Bosons with frustrated hopping on the stacked triangular lattice at fixed chemical potential: moment bootstrap

Each site of the infinite stacked triangular lattice (triangular layers directly above one another) holds any number of bosons, n = b†b. A site has 6 in-plane bonds and 2 interlayer bonds.
H = Σ_in-plane (b_i†b_j + h.c.) + ¼ Σ_interlayer (b_i†b_j + h.c.) + 5 Σ n_i(n_i − 1) − Σ n_i.
Bound e, the lowest energy per site over all particle numbers.

Bounds and proved ranges are rounded outwards (lower ends down, upper ends up). Gaps come from the rounded bounds.

For a first lower bound, dropping (b_i + b_j)†(b_i + b_j) ≥ 0 from every bond leaves 5n(n − 1) − (15/2)n on each site. For n = 0, 1, 2, … this convex function starts 0, −15/2, −5, 15/2, so e ≥ −15/2.

Trial states give the upper bounds −1.85 from a mean-field product with ⟨n⟩ = 0.78 and |⟨b⟩| = 0.73; −1.89 from a product of clusters of 3 sites.

The bootstrap works with the moments of a large periodic lattice's ground state, which stays a ground state when averaged over the space group, complex conjugation and the global phase. Let 1 be a neighbour of site 0 across an in-plane bond and 2 be a neighbour across an interlayer bond, and average over the choices. Then
e = −⟨n⟩ + 5⟨b†²b²⟩ + 6⟨b₀†b₁⟩ + ½⟨b₀†b₂⟩.
Minimizing this under constraints that the ground state obeys gives a lower bound. For any operators O, the matrix ⟨O†O′⟩ is positive (positivity), and ⟨[H, O]⟩ = 0 (stationarity). As no O can lower the energy, the matrix G(O, O′) = ½⟨O†[H, O′] + O′†[H, O]⟩ is positive too (stability). For example,
G(b, b) = ⟨n⟩ − 10⟨b†²b²⟩ − 6⟨b₀†b₁⟩ − ½⟨b₀†b₂⟩
G(b†, b†) = −1 + 19⟨n⟩ + 10⟨b†²b²⟩ + 6⟨b₀†b₁⟩ + ½⟨b₀†b₂⟩
G(n, n) = −6⟨b₀†b₁⟩ − ½⟨b₀†b₂⟩
G(b², b²) = −8⟨b†²b²⟩ − 20⟨b†³b³⟩ − 12⟨b₀†²b₀b₁⟩ − ⟨b₀†²b₀b₂⟩
G(b†b², b†b²) = −9⟨b†²b²⟩ − 29⟨b†³b³⟩ − 10⟨b†⁴b⁴⟩ − 12⟨b₀†²b₀b₁⟩ − ⟨b₀†²b₀b₂⟩ − 6⟨b₀†³b₀²b₁⟩ − ½⟨b₀†³b₀²b₂⟩
G(b†², b†²) = 16 + 152⟨n⟩ + 128⟨b†²b²⟩ + 20⟨b†³b³⟩ + 24⟨b₀†b₁⟩ + 2⟨b₀†b₂⟩ + 12⟨b₀†²b₀b₁⟩ + ⟨b₀†²b₀b₂⟩
G(b, b†b²) = −9⟨b†²b²⟩ − 10⟨b†³b³⟩ − 6⟨b₀†²b₀b₁⟩ − ½⟨b₀†²b₀b₂⟩

The first rung is positivity for the operators 1, b₀², b₀³, and b, b† and n on site 0 and its 8 neighbours. Later rungs add stationarity and stability, which grow with the moments in use, and these groups of operators with their adjoints (not counting any that the first rung has):
hops (16 operators): b_i†b_j, n_j on bonds at site 0
cubics (82 operators): b_i, n_i b_i, n_i b_j, b_i†b_j² on the hops' bonds
pairs (33 operators): b_i², b_i b_j there
quartics (49 operators): b_i†²b_i², b_i†²b_i b_j, n_i n_j there
integers: ⟨O†(n₀ − m)(n₀ − m − 1)O′⟩ is positive, for m = 0…3 and O of degree 2 or less
Each dual certificate is checked in interval arithmetic. Its residual is controlled by a priori bounds ⟨b†ᵏbᵏ⟩ ≤ 1.8, 1.4, 1.4, 1.5, … for k = 1, 2, …, which follow from G(bᵏ, bᵏ) ≥ 0.

Each row keeps the earlier constraints. Where there was a choice, the first column shows the gap that each candidate would leave, and the best was taken. Gaps to −1.89 are relative to the size of the best trial state's hopping energy, which is 1.72.
gap if added | added | moments | largest matrix | e ≥ | gap | seconds (other candidates excluded)
– | first rung | 15 | 10 | −4.51 | 152% | 0.03
– | stationarity and stability | 27 | 10 | −4.51 | 152% | 0.04
hops 71%, cubics 52%, pairs 152%, quartics 152%, integers 152% | cubics | 130 | 50 | −2.79 | 52% | 0.2
hops 46%, pairs 50%, quartics 50%, integers 45% | integers | 208 | 50 | −2.66 | 45% | 0.3
hops 42%, pairs 44%, quartics 44% | hops | 288 | 50 | −2.61 | 42% | 1
pairs 42%*, quartics 38% | quartics | 1059 | 75 | −2.55 | 38% | 8
– | pairs | 1059 | 75 | −2.54 | 38% | 7
The last rung has 67 stationarity equations. Its gap is 66% without stability, 44% without hops, 43% without cubics, 42%* without quartics, 40% without integers and still 38% without stationarity or without pairs. An asterisk means that the solver stalled short of the optimum, and the entry is the best that was certified with those constraints or some of them.

Some optimal moments of the first and last rungs follow. They are uncertified, and quantities at an optimum use their unrounded values. Extremizing a moment on the last rung, with the energy held below the best trial state's, proves a range for it. A dash marks a first-rung moment that isn't in e, or a range that wasn't calculated.
moment | first rung | last rung | proved range
⟨n⟩ | 1.00 | 0.87 | 0.57 to 1.07
⟨b†²b²⟩ | 0.00 | 0.13 | 0.01 to 0.26
⟨b₀†b₁⟩ | −0.50 | −0.34 | −0.39 to −0.17
⟨b₀†b₂⟩ | −1.000 | −0.548 | –
⟨n₀n₁⟩ | – | 0.732 | –
⟨b†³b³⟩ | – | 0.013 | –
At the last optimum, G(b, b†b²)² ≤ G(b, b) G(b†b², b†b²) reads 0.344² ≤ 1.88 × 0.504. The bounds leave open whether the density is exactly 1. In all, −2.54 ≤ e ≤ −1.89. Fitted to the last rung's moments, the operator A ≈ b₀ + 0.97n₀b₀ + 0.37 Σ_in-plane b_j − 0.092 Σ_interlayer b_j − 0.037n₀ Σ_in-plane b_j + 0.014n₀ Σ_interlayer b_j + 0.35 Σ_in-plane n_j b_j + 0.11 Σ_interlayer n_j b_j has ⟨A†A⟩ = 0.00025 before rounding, against 0.87 for its first term alone, so its square is a nearly tight constraint.

With stationarity, stability, cubics, integers and hops added, at other chemical potentials:
coefficient of Σ n | e ≥ | trial state's e | ⟨n⟩
3/2 | −0.80 | −0.36 | 0.20 to 0.80
−7/2 | −5.07 | −4.17 | 0.78 to 1.31
−6 | −8.06 | −7.00 | 0.96 to 1.60